Ground-state phase diagram of the 4-state Potts model on the ABC-stacked triangular lattice

The infinite ABC-stacked triangular lattice consists of the integer points (x, y, z) with x − y ≡ z mod 3, with metric R² = x² + xy + y² + 4z². Each site has one of 4 colours s, and H = Σ J δ(sᵢ, sⱼ), counting each pair once, with couplings labelled by symmetry class.

class | R² | example | pairs per site
1 | 3 | (0,0,0) to (1,1,0) | 3
2 | 5 | (0,0,0) to (1,0,1) | 3
3 | 8 | (0,0,0) to (0,2,1) | 3

Bound the ground-state energy per site, E₀, for all real J₁, J₂ and J₃.

With spatial averages P = ⟨δ(sᵢ, sⱼ)⟩, the energy per site is E = 3J₁P₁ + 3J₂P₂ + 3J₃P₃. An inequality that holds in every state of a small cluster can be averaged over all the cluster's symmetry images. That makes it a linear constraint on these moments in any configuration, periodic or not. Below, a, b, c, … are the values on a cluster's sites, in order, and brackets give the classes of their pairs.

On the right triangle a (0,0,0), b (1,1,0), c (0,2,1) [ab in class 1; bc in 2; ac in 3], weights 1, −1, 1 give ⟨Σ N²⟩ = 3 − 2P₁ − 2P₂ + 2P₃ ≥ 1, or L₁ = 1 − P₁ − P₂ + P₃ ≥ 0. Here N is the total weight of the sites of one colour, and 4 integers with a given sum have the least Σ N² when as equal as possible.
On the sites of L₁, weights −1, 1, 1 give ⟨Σ N²⟩ = 3 − 2P₁ + 2P₂ − 2P₃ ≥ 1, or L₂ = 1 − P₁ + P₂ − P₃ ≥ 0.
On the triangle a (0,0,0), b (1,1,0), c (1,0,1) [ab in 1; ac, bc in 2], weights 1, 1, −1 give ⟨Σ N²⟩ = 3 + 2P₁ − 4P₂ ≥ 1, or L₃ = 1 + P₁ − 2P₂ ≥ 0.
On the tetrahedron a (2,−1,0), b (0,0,0), c (1,1,0), d (1,0,1) [ab, ac, bc in 1; ad, bd, cd in 2], weights 1, 1, 1, −1 give ⟨Σ N²⟩ = 4 + 6P₁ − 6P₂ ≥ 1+1, or L₄ = 1 + 3P₁ − 3P₂ ≥ 0.
On a (0,0,0), b (1,1,0), c (−1,2,0), d (1,0,1), e (0,2,1) [ab, ac, bc, de in 1; ad, bd, be, ce in 2; ae, cd in 3], weights 1, 1, 1, −1, −1 give ⟨Σ N²⟩ = 5 + 8P₁ − 8P₂ − 4P₃ ≥ 1, or L₅ = 1 + 2P₁ − 2P₂ − P₃ ≥ 0.
On the octahedron a (0,0,0), b (1,1,0), c (−1,2,0), d (1,0,1), e (−1,1,1), f (0,2,1) [ab, ac, bc, de, df, ef in 1; ad, ae, bd, bf, ce, cf in 2; af, be, cd in 3], unit weights give ⟨Σ N²⟩ = 6 + 12P₁ + 12P₂ + 6P₃ ≥ 4+4+1+1, or L₆ = −2 + 6P₁ + 6P₂ + 3P₃ ≥ 0.

These, with the obvious P₁ ≥ 0, P₂ ≥ 0 and P₃ ≥ 0, enclose a polytope with 9 vertices. As E is linear, its least value at a vertex bounds E₀ from below.

vertex | k with Lₖ = 0 | P₁ | P₂ | P₃ | E
I | 1, 2, 3, 5 | 1 | 1 | 1 | 3J₁ + 3J₂ + 3J₃
II | 1, 2 | 1 | 0 | 0 | 3J₁
III | 1, 3, 4 | 1/3 | 2/3 | 0 | J₁ + 2J₂
IV | 4, 5 | 0 | 1/3 | 1/3 | J₂ + J₃
V | 3, 4, 5 | 1/3 | 2/3 | 1/3 | J₁ + 2J₂ + J₃
VI | 6 | 1/3 | 0 | 0 | J₁
VII | 4, 6 | 0 | 1/3 | 0 | J₂
VIII | 2, 5 | 0 | 0 | 1 | 3J₃
IX | 6 | 0 | 0 | 2/3 | 2J₃

Periodic structures realize these:
I: colour 1 everywhere.
II: colour 1 where z ≡ 0 mod 2; otherwise colour 2 (2-site cell).
III: colour 1 where x + z ≡ 0 mod 2; otherwise colour 2 (2-site cell).
IV: colour 1 where y ≡ 0 mod 3; colour 2 for 2; otherwise colour 3 (3-site cell).
V: colour 1 where y ≡ 0, 1 mod 4; otherwise colour 2 (4-site cell).
VI: colour 1 where 2y + z ≡ 0 mod 4; colour 2 for 1; colour 3 for 2; otherwise colour 4 (4-site cell).
VII: colour 1 at (0,0,0); colour 2 at (0,2,1); colour 3 at (1,1,0); otherwise colour 4, with periods (1,0,1), (3,−2,−1), (1,2,−1) (4-site cell).
VIII: colour 1 at (0,0,0); colour 2 at (1,0,1); colour 3 at (0,1,2); otherwise colour 4, with periods (2,0,−1), (2,−2,1), (0,2,1) (4-site cell).
IX: colour 1 where y + 2z ≡ 0 mod 4; colour 2 for 2; colour 3 for 3; otherwise colour 4 (4-site cell).

As all 9 are realized, the bound is always exact. A realized vertex is a ground state wherever no adjacent vertex (in brackets) is lower, for example:
III: 2J₁ + J₂ + 3J₃ ≥ 0 (I), J₁ ≥ J₂ (II), J₃ ≥ 0 (V), J₁ + J₂ ≤ 0 (VII).
IV: J₁ + J₂ ≥ 0 (V), J₃ ≤ 0 (VII), 2J₃ ≥ J₂ (VIII).
V: 2J₁ + J₂ + 2J₃ ≥ 0 (I), J₃ ≤ 0 (III), J₁ + J₂ ≤ 0 (IV).
VI: J₁ ≥ 0 (II), J₂ ≥ J₁ (VII), 2J₃ ≥ J₁ (IX).
VII: J₁ + J₂ ≥ 0 (III), J₃ ≥ 0 (IV), J₁ ≥ J₂ (VI), 2J₃ ≥ J₂ (IX).
VIII: J₁ + J₂ ≥ 0 (I), J₁ ≥ J₃ (II), J₂ ≥ 2J₃ (IV), J₃ ≤ 0 (IX).
IX: J₁ ≥ 2J₃ (VI), J₂ ≥ 2J₃ (VII), J₃ ≥ 0 (VIII).

The last table starts from the box in which each moment has its own range, and admits the Lₖ by cluster size. It counts the region's vertices and those that a structure realizes. The searches whose results were kept took 0.02 s, with candidate clusters and inequalities already listed.

inequalities | vertices | realized | relative volume
none | 8 | 3 | 2.70
up to 3 sites | 7 | 4 | 1.28
up to 4 sites | 8 | 5 | 1.20
up to 5 sites | 8 | 7 | 1.03
up to 6 sites | 9 | 9 | 1.00